Gap of an XYZ ferromagnet at its factorizing field on the breathing pyrochlore lattice

Spins ½ sit on the breathing pyrochlore lattice (each site has 3 up-tetrahedron bonds and 3 down-tetrahedron bonds). H sums a term h over the bonds: P + (2/3)Q on up-tetrahedron bonds and 2P + (4/3)Q on down-tetrahedron bonds, where P projects on 2|↑↑⟩ − 3|↓↓⟩ and Q on the singlet. Bound the least nonzero level Δ in the limit of large tori.

All bounds are rounded outwards (lower ones down, upper ones up). The percentage width comes from the printed bounds.

In Pauli matrices, h = 5/12 − (31/78)XX′ + (5/78)YY′ + (1/12)ZZ′ − (5/52)(Z + Z′) on up-tetrahedron bonds and h = 5/6 − (31/39)XX′ + (5/39)YY′ + (1/6)ZZ′ − (5/26)(Z + Z′) on down-tetrahedron bonds. The two uniform products of |↑⟩ ± (√6/3)|↓⟩ have zero energy, and overlap by 1/5 per site.

Upper bounds. Call one ground state's spin 0 and the orthogonal spin 1. Then h on up-tetrahedron bonds gives 01 the energy 31/39 and 11 the energy 1/13, with amplitude 5/39 for 01 ↔ 10 and −√6/13 for 01 ↔ 11; h on down-tetrahedron bonds gives 01 the energy 62/39 and 11 the energy 2/13, with amplitude 10/39 for 01 ↔ 10 and −2√6/13 for 01 ↔ 11. Waves of a few flips become orthogonal to both ground states on large tori. One flip spread evenly over all sites costs 3 × 12/13 + 3 × 24/13 = 108/13. The normalized uniform waves of one flip, two on up-tetrahedron bonds and two on down-tetrahedron bonds have the matrix [[108/13,−6/13,−12/13], [−6/13,173/13,0], [−12/13,0,160/13]], whose lowest level gives Δ ≤ 8.07. The best one-flip Bloch wave found gives Δ ≤ 6.77. Bloch waves of all configurations within 1 move of one flip (16 per cell, 0.05 s) give 6.70, and 98.5% of the best one's weight is on single flips. Allowing up to 4 moves gains nothing in the first 3 digits.

Lower bounds come from H² ≥ γH. In H², products of disjoint bonds are ≥ 0, and adjacent ones obey {h,h′} ≥ −c(h + h′), with c set by the worse parity sector of three spins:
down-tetrahedron then down-tetrahedron, on ↓↑↑, ↑↓↑, ↑↑↓, ↓↓↓: h + h′ = [[50,−26,0,−36], [−26,52,−26,0], [0,−26,50,−36], [−36,0,−36,108]]/39, {h,h′} = [[1248,−1300,1972,−2880], [−1300,1352,−1300,1872], [1972,−1300,1248,−2880], [−2880,1872,−2880,5832]]/1521, c = 362/975
down-tetrahedron then up-tetrahedron, on ↓↑↑, ↑↓↑, ↑↑↓, ↓↓↓: h + h′ = [[38,−26,0,−18], [−26,39,−13,0], [0,−13,37,−36], [−18,0,−36,81]]/39, {h,h′} = [[624,−650,986,−1440], [−650,676,−650,936], [986,−650,624,−1440], [−1440,936,−1440,2916]]/1521, c = 0.2638 ≤ 0.264
up-tetrahedron then up-tetrahedron, on ↓↑↑, ↑↓↑, ↑↑↓, ↓↓↓: h + h′ = [[25,−13,0,−18], [−13,26,−13,0], [0,−13,25,−18], [−18,0,−18,54]]/39, {h,h′} = [[312,−325,493,−720], [−325,338,−325,468], [493,−325,312,−720], [−720,468,−720,1458]]/1521, c = 181/975
Also (2/3)h ≤ h² ≤ h on up-tetrahedron bonds and (4/3)h ≤ h² ≤ 2h on down-tetrahedron bonds. So the weakest bonds, the down-tetrahedron ones, are left with γ = 4/3 − 6 × 0.264 − 4 × 362/975 ≈ −1.7, which proves nothing.

Knabe's argument squares the star of bonds at each site, which counts each adjacent pair once and each h² twice. The star of 6 has gap ≥ 0.78. Then the weakest bonds, the down-tetrahedron ones, are left with γ = 0.78 + 0.78 − 2 ≈ −0.44, which proves nothing.
The triangles of bonds have gap 17/13 or 34/13. Square each instead, correct the count of h², and pay c for the adjacent pairs left over. Then the weakest bonds, the up-tetrahedron ones, are left with γ = 2 × 17/13 − 1 − 6 × 0.264, and Δ ≥ 51/1625.

A semidefinite program instead splits H² − γH, sharing out its nearby products and each P and Q among clusters so that every cluster's operator is ≥ 0:
clusters added | shapes so far | unknown weights | Δ ≥ | seconds
three connected sites | 3 | 8 | 1.07 | 0.04
a site with its neighbours and all their mutual bonds | 4 | 28 | 2.16 | 0.2
loops of 3 and 6 sites | 5 | 36 | 3.09 | 0.3
all connected sets of 4 | 13 | 88 | 3.09 | 0.4
all connected sets of 5 | 29 | 316 | 4.50 | 1
two loops with a common bond, up to 7 sites | 31 | 368 | 5.86 | 2
Without the products of disjoint bonds, the last row would give 2.09.

So 5.86 ≤ Δ ≤ 6.70, a width of 13% of the upper bound.